Anticommutation bounds for Ising bonds with mixed axes in a field on a polyhedron of 4 triangles and 4 quadrilaterals

With Pauli matrices X, Y, Z on 8 sites, H is the sum of
−XᵢXⱼ on i–j = 1–2, 2–6, 3–4, 4–8, 5–6, 7–8
−2ZᵢZⱼ on i–j = 1–4, 1–8, 2–3, 2–7, 3–6, 4–5, 5–8, 6–7
−Zᵢ on every site
Bound its lowest eigenvalue E₀.

Bounds, including those on the stars' eigenvalues, are rounded outwards (lower ones down, upper ones up). Percentages come from the printed bounds.

The 22 terms alone give E₀ ≥ −14×1 − 8×2 = −30. If strings P anticommute in pairs, (Σ cP)² = Σ c². Split H into such groups, and add up their minima:
  −X₁X₂ − 2Z₂Z₃ ≥ −√5
  −X₂X₆ − 2Z₃Z₆ ≥ −√5
  −X₃X₄ − 2Z₄Z₅ ≥ −√5
  −X₄X₈ − 2Z₅Z₈ ≥ −√5
  −X₅X₆ − 2Z₆Z₇ ≥ −√5
  −X₇X₈ − 2Z₂Z₇ ≥ −√5
  the 10 terms left, one by one, ≥ −12
So E₀ ≥ −6×√5 − 2×2 − 8×1 ≥ −25.417.

Halving some terms between two groups does better:
  −0.5X₁X₂ − 2Z₁Z₈ ≥ −√4.25
  −0.5X₁X₂ − 2Z₂Z₇ ≥ −√4.25
  −0.5X₂X₆ − 2Z₂Z₃ ≥ −√4.25
  −0.5X₂X₆ − Z₂ ≥ −√1.25
  −0.5X₃X₄ − 2Z₁Z₄ ≥ −√4.25
  −0.5X₃X₄ − 2Z₃Z₆ ≥ −√4.25
  −0.5X₄X₈ − 2Z₄Z₅ ≥ −√4.25
  −0.5X₄X₈ − Z₄ ≥ −√1.25
  −0.5X₅X₆ − 2Z₅Z₈ ≥ −√4.25
  −0.5X₅X₆ − Z₆ ≥ −√1.25
  −0.5X₇X₈ − 2Z₆Z₇ ≥ −√4.25
  −0.5X₇X₈ − Z₈ ≥ −√1.25
  the 4 terms left, one by one, ≥ −4
So E₀ ≥ −8×√4.25 − 4×√1.25 − 4×1 ≥ −24.965.

Or split H into stars, each with the field on a site and half of each of its bonds. Their lowest eigenvalues are at least −3.042 for {1,3,5,7} and −3.163 for {2,4,6,8}, so E₀ ≥ −24.82.

From above, take a stabilizer state with Z₁ = Z₂ = Z₃ = Z₄ = Z₅ = Z₆ = Z₇ = Z₈ = +1. Then Z₁Z₄ = Z₁·Z₄ = +1, Z₁Z₈ = Z₁·Z₈ = +1, Z₂Z₃ = Z₂·Z₃ = +1, Z₂Z₇ = Z₂·Z₇ = +1, Z₃Z₆ = Z₃·Z₆ = +1, Z₄Z₅ = Z₄·Z₅ = +1, Z₅Z₈ = Z₅·Z₈ = +1 and Z₆Z₇ = Z₆·Z₇ = +1. The other 6 terms average 0, as each anticommutes with one of these (X₁X₂ with Z₁, X₂X₆ with Z₂, X₃X₄ with Z₃, X₄X₈ with Z₄, X₅X₆ with Z₅, X₇X₈ with Z₇). So E₀ ≤ −8×2 − 8×1 = −24.

Diagonalization certifies −24.30162 ≤ E₀ ≤ −24.30161. Relative to that upper bound, the groups are 2.7% off, the stars 2.1% and the stabilizer state 1.2%. A moment bound minimizes ⟨H⟩ requiring only ⟨O†O⟩ ≥ 0, for O in the span of 1 and:
  the 24 single Paulis (17 moments after symmetry): E₀ ≥ −25.518, 5.0% off
  the 22 terms, knowing only which anticommute (Lovász): E₀ ≥ −24.739, 1.8% off
  the terms, with their true products (36 moments): E₀ ≥ −24.561, 1.1% off
  + all strings on a site or bond (147 moments, 0.2 s): E₀ ≥ −24.30190, 0.0012% off
  + products of touching terms (186 moments, 0.3 s): E₀ ≥ −24.30163, <0.001% off
  + products of any two terms (363 moments, 3 s): E₀ ≥ −24.30162, <0.001% off

Uncertified means of each type of term:
term | Lovász | last relaxation | a ground state
XX | 0.243 | 0.101 | 0.101
ZZ | 0.970 | 0.985 | 0.985
Z | 0.970 | 0.992 | 0.992